Intermediate Hamiltonians for a Woods–Saxon well

In the continuum in three dimensions, H = −21∇² + V(r), in MeV and fm, with V(r) = −50/(1 + e^((r − 3)/0.8)). Bound the lowest level E with ℓ = 0 and with ℓ = 1, by splitting off a solvable Coulomb Hamiltonian H₀ and projecting the rest on N functions. Errors, in brackets, are relative to the binding energy.

Bounds are rounded outwards (lower ones down, upper ones up), and the Sturmians' κ and Z in the safe direction. Errors come from the printed numbers.

Write H = H₀ + W with W > 0. By Cauchy–Schwarz, W ≥ Σ|i⟩(B⁻¹)ᵢⱼ⟨j| for any N functions, where Bᵢⱼ = ⟨i|1/W|j⟩. Bazley takes H₀'s lowest eigenstates, so the levels are bounded below by those of an N×N matrix, but capped at the first level of H₀ that is left out. Ritz's upper bound uses ⟨i|W|j⟩ in place of B⁻¹. Integrals and eigenvalues are enclosed in interval arithmetic, and errors are measured from the middle of a validated node count's interval. The tables give that matrix's lowest eigenvalue, the cap, and the resulting bounds.

For ℓ = 0, −26.96297 < E < −26.96296, and the next level is between −2.451 and −2.450. The base potential −87/r leaves W = 87/r − 50/(1 + e^(1.25(r − 3))). H₀'s levels begin −2523/28, −2523/112 and −841/84, and its first two reduced radial functions are r e^(−29r/14) and (1 − 29r/28)r e^(−29r/28). In the first, ⟨1/W⟩ ≈ 0.02237518, whose inverse 44.6924 replaces ⟨W⟩ ≈ 133.330. For N = 2, with normalized functions, B ≈ [[0.02237518, −0.03085251], [−0.03085251, 0.2074097]] and B⁻¹ ≈ [[56.2246, 8.36349], [8.36349, 6.06546]].
N | matrix's lowest | cap | lower | Ritz | lower, next level
1 | −45.41 | −2523/112 | −45.5 (69%) | 43.3 (261%) | −22.6 (822%)
2 | −37.25 | −841/84 | −37.3 (38%) | −23.5 (13%) | −13.1 (435%)
3 | −35.84 | −2523/448 | −35.9 (33%) | −24.5 (9.1%) | −13.1 (435%)
4 | −35.30 | −2523/700 | −35.3 (31%) | −24.8 (8.0%) | −13.1 (435%)
6 | −34.88 | −2523/1372 | −34.9 (29%) | −25.0 (7.3%) | −13.1 (435%)

The deeper base −330/r, tuned for N = 6, has the levels −9075/7, −9075/28 and −3025/21. In its lowest state, ⟨1/W⟩ ≈ 0.0006011143, whose inverse 1663.577 replaces ⟨W⟩ ≈ 2544.32. For N = 2, with normalized functions, B ≈ [[0.000601114, −0.000238637], [−0.000238637, 0.00264685]] and B⁻¹ ≈ [[1725.33, 155.554], [155.554, 391.832]].
N | matrix's lowest | cap | lower | Ritz | lower, next level
1 | 367.1 | −9075/28 | −325 (1110%) | 1248 (4730%) | −325 (13200%)
2 | 9.97 | −3025/21 | −145 (438%) | 34.2 (227%) | −145 (5820%)
3 | −25.19 | −9075/112 | −81.1 (201%) | −22.5 (17%) | −81.1 (3210%)
4 | −27.175 | −363/7 | −51.9 (92%) | −26.75 (0.79%) | −51.9 (2020%)
6 | −27.183 | −9075/343 | −27.19 (0.84%) | −26.80 (0.60%) | −26.5 (981%)
The cap sets the lower bound on E at N = 1, 2, 3 and 4.

Bound Coulomb states are not complete, but the Sturmians Sₙ, which are r e^(−κr) times Laguerre polynomials orthonormal in the weight 1/r, are. With a base −Z/r, they make H₀ + 21κ² diagonal, with entries 42κ(n + 1) − Z for n = 0, 1, …. Projecting W on Sₙ/r then proves E ≥ −21κ² if that diagonal plus B⁻¹ is positive, and no omitted entry is negative. Any Z ≥ 82 keeps W positive, and Z is taken about as large as the omitted entries allow. The Ritz column uses its own κ, at which −21κ² is its result. For N = 1, κ = 1.153 and Z = 96.7 give the entries −48.274 and 0.152, and B⁻¹ ≈ 48.3144 lifts the first to 0.040. For N = 2, κ = 1.1379 and Z = 143 give the entries −95.2082, −47.4164 and 0.3754. Then B ≈ [[0.009965560, −0.002202123], [−0.002202123, 0.01206658]], and the sum [[9.35409, 19.0824], [19.0824, 38.9396]] has determinant 0.11.
N | κ | Z | lower | Sturmian Ritz | time
1 | 1.153 | 96.7 | −27.92 (3.5%) | −20.5 (24%) | 0.2 s
2 | 1.1379 | 143 | −27.20 (0.88%) | −26.55 (1.5%) | 0.6 s
3 | 1.13388 | 190 | −27.000 (0.14%) | −26.63 (1.2%) | 1 s
4 | 1.13331 | 237 | −26.9723 (0.035%) | −26.886 (0.29%) | 1.3 s
6 | 1.133138 | 333 | −26.9641 (0.0042%) | −26.949 (0.052%) | 2.2 s
From below, three Sturmians beat the best result with six bound states.

For ℓ = 1, −12.82526 < E < −12.82525. With the base −87/r, H₀'s levels begin −2523/112, −841/84 and −2523/448, and its first two reduced radial functions are r²e^(−29r/28) and (1 − 29r/84)r²e^(−29r/42). In the first, ⟨1/W⟩ ≈ 0.1892675, whose inverse 5.28353 replaces ⟨W⟩ ≈ 12.7076. For N = 2, with normalized functions, B ≈ [[0.1892675, 0.01414134], [0.01414134, 0.08904895]] and B⁻¹ ≈ [[5.34697, −0.849121], [−0.849121, 11.3646]].
N | matrix's lowest | cap | lower | Ritz
1 | −17.24 | −841/84 | −17.3 (35%) | −9.8 (24%)
2 | −17.22 | −2523/448 | −17.3 (35%) | −10.1 (21%)
3 | −17.22 | −2523/700 | −17.3 (35%) | −10.3 (20%)
4 | −17.22 | −841/336 | −17.3 (35%) | −10.4 (19%)
6 | −17.22 | −2523/1792 | −17.3 (35%) | −10.4 (19%)

The deeper base −180/r, tuned for N = 6, has the levels −675/7, −300/7 and −675/28. In its lowest state, ⟨1/W⟩ ≈ 0.00969604, whose inverse 103.135 replaces ⟨W⟩ ≈ 148.213. For N = 2, with normalized functions, B ≈ [[0.0096960441, −0.0043955775], [−0.0043955775, 0.024808114]] and B⁻¹ ≈ [[112.14255, 19.869759], [19.869759, 43.829977]].
N | matrix's lowest | cap | lower | Ritz
1 | 6.71 | −300/7 | −42.9 (234%) | 51.8 (504%)
2 | −12.8493 | −675/28 | −24.2 (89%) | −12.792 (0.26%)
3 | −12.8507 | −108/7 | −15.5 (21%) | −12.798 (0.21%)
4 | −12.8513 | −75/7 | −12.852 (0.21%) | −12.806 (0.15%)
6 | −12.8509 | −675/112 | −12.851 (0.20%) | −12.809 (0.13%)
The cap sets the lower bound on E at N = 1, 2 and 3.

With Sturmians, the entries are 42κ(n + 2) − Z. For N = 1, κ = 0.825 and Z = 103 give the entries −33.7 and 0.95, and B⁻¹ ≈ 33.7304 lifts the first to 0.030. For N = 2, κ = 0.793 and Z = 133 give the entries −66.388, −33.082 and 0.224. Then B ≈ [[0.015010543, 0.00099217438], [0.00099217438, 0.010610944]], and the sum [[0.64615, −6.2680], [−6.2680, 61.746]] has determinant 0.61.
N | κ | Z | lower | Sturmian Ritz | time
1 | 0.825 | 103 | −14.3 (11%) | −10.5 (18%) | 0.2 s
2 | 0.793 | 133 | −13.21 (3.0%) | −11.6 (9.6%) | 0.6 s
3 | 0.7844 | 164 | −12.921 (0.75%) | −12.03 (6.2%) | 0.9 s
4 | 0.7827 | 197 | −12.866 (0.32%) | −12.65 (1.4%) | 1.3 s
6 | 0.78177 | 262 | −12.8345 (0.072%) | −12.763 (0.49%) | 2.2 s
From below, six Sturmians beat the best result with six bound states.